Counting the levels of NH⁷⁺ under −3.125 at R = 4

An electron in ℝ³ has H = −½Δ − 7/r_A − 1/r_B in atomic units, with A and B fixed 4 apart. How many states, not counting spin, lie below E = −3.125?

Intervals for energies are rounded outwards (lower ends down, upper ends up). The percentage comes from the printed numbers.

The united atom, of charge 8, has n < 16/5 there, or 1 + 4 + 9 = 14 states. The classical phase space holds 8.39. None of this is a proof.

With ξ = (r_A+r_B)/4, η = (r_B−r_A)/4 and axial angular momentum ±m, 2r_Ar_B(H + 3.125) splits into
X = −∂(ξ²−1)∂ + m²/(ξ²−1) + 25(ξ²−1) − 32ξ and Y = −∂(1−η²)∂ + m²/(1−η²) + 25(1−η²) − 24η.
Its positive prefactor keeps the number of negative directions, so each pair of eigenvalues with αᵢ + βⱼ < 0 is one level under −3.125, whose united-atom name has l = j+m and n = i+l+1. On Laguerre and Legendre series X and Y are diagonal plus squares. Dropping all squares gives αᵢ ≥ 10(2i+m+1) − m²/4 − 39.04 and βⱼ ≥ l(l+1) − 24. Keeping the squares among the first N and L coefficients raises these floors, and setting the other coefficients to zero gives ceilings. That brackets the number of levels at each m:
N | L | m=0 | m=1 | m≥2 | states | time
0 | 0 | 0–17 | 0–11 | 0–8 | 0–55 | 1 ms
2 | 3 | 2–12 | 1–6 | 0–2 | 4–28 | 3 ms
3 | 5 | 3–8 | 1–3 | 0–1 | 5–16 | 4 ms
4 | 7 | 3–5 | 1–2 | 0 | 5–9 | 4 ms
5 | 9 | 3–4 | 1 | 0 | 5–6 | 4 ms
6 | 12 | 3 | 1 | 0 | 5 | 7 ms

Here are the eigenvalues, each certified to a unit in its last place, and the last β with which each α has a negative sum. All of them grow with m, so the first empty m ends the list.
m = 0: α = −24.47, −6.59, 15.25, …; β = −12.69, 8.26, 24.73, …. −24.47 pairs up to 8.26 (1sσ, 2pσ); −6.59 pairs up to −12.69 (2sσ).
m = 1: α = −16.7, 3.4, …; β = −1.3, 17.8, …. −16.7 pairs up to −1.3 (2pπ).
m = 2: α = −8.7, …; β = 10.3, …. No sum is negative.
That makes exactly 3 + 2×(1) = 5 states.

Compared with the united atom, 3sσ, 3pσ, 3pπ, 3dσ, 3dπ and 3dδ have risen above −3.125. The last level in is 2sσ, in [−6.351, −6.350], and the first out is 3dσ, in [−3.093, −3.092]. Phase space was 68% too high.

At R = 2, X's last terms become 6.25(ξ²−1) − 16ξ, and Y's 6.25(1−η²) − 12η.
m = 0: α = −13.81, −5.48, 6.46, …; β = −5.78, 5.28, 11.97, 16.53, …. −13.81 pairs up to 11.97 (1sσ to 3dσ); −5.48 pairs up to 5.28 (2sσ, 3pσ).
m = 1: α = −10.9, −0.4, …; β = 0.7, 10.1, 16.6, …. −10.9 pairs up to 10.1 (2pπ, 3dπ).
m = 2: α = −7.71, 4.62, …; β = 7.55, 16.24, …. −7.71 pairs up to 7.55 (3dδ).
m = 3: α = −4.3, …; β = 15.2, …. No sum is negative.
That makes exactly 5 + 2×(2 + 1) = 11 states. From R = 4, the list gains 3dδ, 3dπ, 3dσ and 3pσ.

At R = 8, X's last terms become 100(ξ²−1) − 64ξ, and Y's 100(1−η²) − 48η.
m = 0: α = −46.3, −8.6, 33.1, …; β = −26.6, 14.2, 50.9, …. −46.3 pairs up to 14.2 (1sσ, 2pσ); −8.6 pairs up to −26.6 (2sσ).
m = 1: α = −28.5, 11.3, …; β = −5.2, 33.7, …. −28.5 pairs up to −5.2 (2pπ).
m = 2: α = −10.6, …; β = 16.3, …. No sum is negative.
That makes exactly 3 + 2×(1) = 5 states.